Pairing of 5 active electrons in levels of a periodic 4×6 tight-binding lattice: quasi-spin bounds

Above one frozen level, the model keeps seven levels at ε = 0, 1, 2, 3, 4, 5, 6 (in model units), with room for 2, 2, 6, 2, 6, 2, 2 time-reversed pairs. Of the 5 electrons, one in level 7 stays unpaired (seniority 1), and its fixed energy 6 is left out. With p_j pairs in level j, and S₊ = Σ S_j₊ creating a pair in any state,
H = 2 p₂ + 4 p₃ + 6 p₄ + 8 p₅ + 10 p₆ + 12 p₇ − G S₊S₋, G = 0.8.
Bound the lowest energy E in this sector.

Bounds are rounded outwards (lower ones down, upper ones up), and the terms that go into them to the safe side. Gaps come from the printed numbers, unless stated otherwise.

Blocking leaves Ω = 2, 2, 6, 2, 6, 2, 1 places for 2 pairs. The levels are quasi-spins 1, 1, 3, 1, 3, 1, 1/2, with S_j₊S_j₋ = p_j(Ω_j − p_j + 1). The Fermi sea p = (2, 0, 0, 0, 0, 0, 0) gives E ≤ 0 − 0.8·(2·1) = −1.6. The total quasi-spin is ≤ 21/2, so its Casimir gives S₊S₋ ≤ 2·20 = 40 and E ≥ 0 − 0.8·40 = −32. The state φ that attains 40 fills each level to 2/21, and has energy (2/21)·120 − 32 ≤ −20.57.

Cooper pairs as bosons. Since p_j ≥ S_j₊S_j₋/Ω_j, Cauchy–Schwarz shows that each pair has at least the energy z, for any z < 0 with G Σ Ω_j/(2ε_j − z) ≤ 1. At z = −11.714 that sum is 0.8·(2/11.714 + 2/13.714 + 6/15.714 + 2/17.714 + 6/19.714 + 2/21.714 + 1/23.714) < 1, so E ≥ 2·(−11.714) ≥ −23.43.

Schur complement. The state φ draws 2 of 21 places without replacement, so its energy variance is (2·19/20)·[904/21 − (120/21)²] ≤ 19.75. Orthogonal to φ the quasi-spin is ≤ 19/2, so S₊S₋ ≤ 1·19 and H ≥ 0 − 0.8·19 = −15.2. With φ's energy rounded down, the lower root of (−20.572 − E)(−15.2 − E) = 19.75 gives E ≥ −23.08.

Two-level pieces. Write H as a sum of six pieces, each with one step of the spectrum and a share of G, so that E is at least the sum of their minima. With q pairs above level k, a piece is tridiagonal in q, for two quasi-spins that Perron–Frobenius makes maximal.
k | piece | quasi-spins | q | lowest ≥
1 | 2 q − 0.176 S₊S₋ | 1, 19/2 | 0 to 2 | −3.693
2 | 2 q − 0.192 S₊S₋ | 2, 17/2 | 0 to 2 | −4.821
3 | 2 q − 0.192 S₊S₋ | 5, 11/2 | 0 to 2 | −6.043
4 | 2 q − 0.168 S₊S₋ | 6, 9/2 | 0 to 2 | −5.473
5 | 2 q − 0.064 S₊S₋ | 9, 3/2 | 0 to 2 | −2.319
6 | 2 q − 0.008 S₊S₋ | 10, 1/2 | 0 to 1 | −0.306
Piece 1 has diagonal (−0.352, −1.696, −2.336) and off-diagonal −0.176·(√38, √72). Shifted by 3.693, its pivots are 3.34, 1.64, 0.00095 > 0.
Piece 2 has diagonal (−1.152, −2.032, −2.144) and off-diagonal −0.192·(√102, √128). Shifted by 4.821, its pivots are 3.67, 1.76, 0.0023 > 0.
Piece 6 has diagonal (−0.304, 1.832) and off-diagonal −0.008·(√38). Shifted by 0.306, its pivots are 0.00200, 0.92 > 0.
Summing all six, E ≥ −22.66.

Barta. No off-diagonal element of H is positive, so E is at least the least local energy Hψ/ψ of any ψ > 0. With the amplitude Π x_j^p_j on each placement of the 2 pairs, Hψ/ψ = Σ 2ε_j p_j − G[2 + (Σ p_j/x_j)(Σ (Ω_j − p_j) x_j)]. For x = 1, 0.8542, 0.7454, 0.6613, 0.5942, 0.5394, 0.4938, the five lowest of the 27 fillings p and the highest are
(0, 0, 0, 0, 0, 2, 0): 20 − 0.8·(2 + 3.70783·13.5624) ≥ −21.830
(0, 0, 0, 0, 0, 1, 1): 22 − 0.8·(2 + 3.87903·13.608) ≥ −21.829
(0, 0, 2, 0, 0, 0, 0): 8 − 0.8·(2 + 2.68313·13.1504) ≥ −21.828
(2, 0, 0, 0, 0, 0, 0): 0 − 0.8·(2 + 2·12.6412) ≥ −21.826
(0, 2, 0, 0, 0, 0, 0): 4 − 0.8·(2 + 2.34138·12.9328) ≥ −21.825
(1, 0, 0, 0, 0, 0, 1): 12 − 0.8·(2 + 3.02512·13.1474) ≥ −21.418
So E ≥ −21.830.

The projected BCS state (S₁₊ + 0.86 S₂₊ + 0.75 S₃₊ + 0.67 S₄₊ + 0.6 S₅₊ + 0.54 S₆₊ + 0.49 S₇₊)²|blocked⟩/2! has a squared norm of about 54.4, the t² coefficient of (1 + t)² (1 + 0.7396 t)² (1 + 0.5625 t)⁶ (1 + 0.4489 t)² (1 + 0.36 t)⁶ (1 + 0.2916 t)² (1 + 0.2401 t). It has ⟨p⟩ ≈ 0.358, 0.272, 0.631, 0.170, 0.412, 0.112, 0.0463 and, from unrounded values, Σ 2ε_j⟨p_j⟩ ≤ 9.05403 and ⟨S₊S₋⟩ ≥ 38.51423, so E ≤ 9.05403 − 0.8·38.51423 ≤ −21.7573. Barta's least and greatest local energies Hψ/ψ for a converged ψ > 0 (27 components, 20 ms) give −21.7579 ≤ E ≤ −21.7578, with ⟨p⟩ ≈ 0.359, 0.272, 0.633, 0.168, 0.409, 0.112, 0.0472. That upper bound is a gain of 20.1578 on the sea, of which this projected state misses 0.0025%.

The column G = 0.8 gives the gap from each lower bound above to −21.7578, as a share of that gain. The other two use their own gains, and retuned, unrounded bounds.
method | G = 0.2 | G = 0.8 | G = 3.2 | time
Casimir | 687% | 51% | 10% | <1 ms
bosons | 72% | 8.3% | 5.8% | 0.2 s
Schur | 471% | 6.6% | 0.052% | <1 ms
two-level pieces | 116% | 4.5% | 0.24% | 0.2 s
Barta | 31% | 0.36% | 0.014% | 30 ms